8 repelling beads joined by 14 springs

Classical beads a to h move in three dimensions. Each of the springs ab, af, ah, bc, bg, bh, cd, ch, de, dg, ef, eg, eh, fg has the energy r²/2, and each of the 28 pairs of beads adds 1/r, r being their distance. Springs can cross. Enclose the lowest energy E₀.

Bounds are rounded outwards (lower ones down, upper ones up), the best c down, and energies in other dimensions up. Gaps come from the printed bounds.

For any w > 0, 1/r ≥ m(w) − wr²/2 with m = (3/2)w^(1/3), and equality at w = 1/r³. Giving each pair a weight w leaves Σ m(w) plus a quadratic form in the positions, with the matrix Ω = L − L(w), where L is the springs' graph Laplacian and L(w) that of the weights. So Ω ⪰ 0 proves E₀ ≥ Σ m(w).

Equal weights. The degrees are 3, 4, 3, 3, 4, 3, 4, 4, and det(λ − L) = λ(λ − 2)²(λ − 4)³(λ − 6)². Its lowest nonzero root, 2, must cover the eigenvalue 8w of L(w), so w = 0.25 and E₀ ≥ 26.45.

Paths. There are 14, 12, 2 pairs at graph distances D = 1, 2, 3. Try w = c/D³. By Cauchy–Schwarz a pair's r² is at most D times the sum of r² along a shortest path, so it loads each spring there by c/D², shared equally among such paths. The loads, divided by c, are
bg eh: 1 + 3/4 + (1/3)/9 = 1.787
af cd: 1 + 2/4 + (2/3)/9 = 1.5741
ab ah bc ch de dg ef fg: 1 + (3/2)/4 + (1/2)/9 = 1.4306
bh eg: 1 + 1/4 = 1.25
Loads up to 1 keep Ω ⪰ 0, so c ≈ 0.5596. The unrounded c gives m ≈ 1.2361, 0.6180, 0.4120 and E₀ ≥ 25.54. Testing Ω directly allows c = 0.7501, for 28.16.

Free weights. E is convex in the Gram matrix of the beads, so its minimum in 7 dimensions is easy to find, and its unrounded distances give the best w, here rounded down.
pairs | D | r | w | m
ab ah bc ch de dg ef fg | 1 | 1.166 | 0.631 | 1.28657
af cd | 1 | 1.248 | 0.514 | 1.20156
bg eh | 1 | 1.323 | 0.432 | 1.13393
bh eg | 1 | 1.013 | 0.96 | 1.47973
ac df | 2 | 2.098 | 0.108 | 0.71433
ae ag bd bf ce cg dh fh | 2 | 1.735 | 0.191 | 0.86384
be gh | 2 | 1.666 | 0.216 | 0.90000
ad cf | 3 | 2.441 | 0.0687 | 0.61434
Ω has the diagonal 0.665, 0.748, 0.665, 0.665, 0.748, 0.665, 0.748, 0.748, and exact elimination finds only the positive pivots 0.665, 0.543, 0.472, 0.276, 0.01, 0.008, 0.002. So E₀ ≥ 29.291. Weights of 14 digits (<0.01 s) give 29.304522, and with the best of 150 descents in 3D,
29.304522 ≤ E₀ ≤ 29.304523.

Relative to the upper bound, the gap is 9.7% with equal weights, 13% with paths, 3.9% with the best c and under 0.0001% with free weights. The relaxed optimum spans 3 dimensions (numerically), with Σx² = 4.40, 3.31, 1.03 along its principal axes. The best energies found in 1D (37.8890) and in 2D (30.3407) obey the same bound.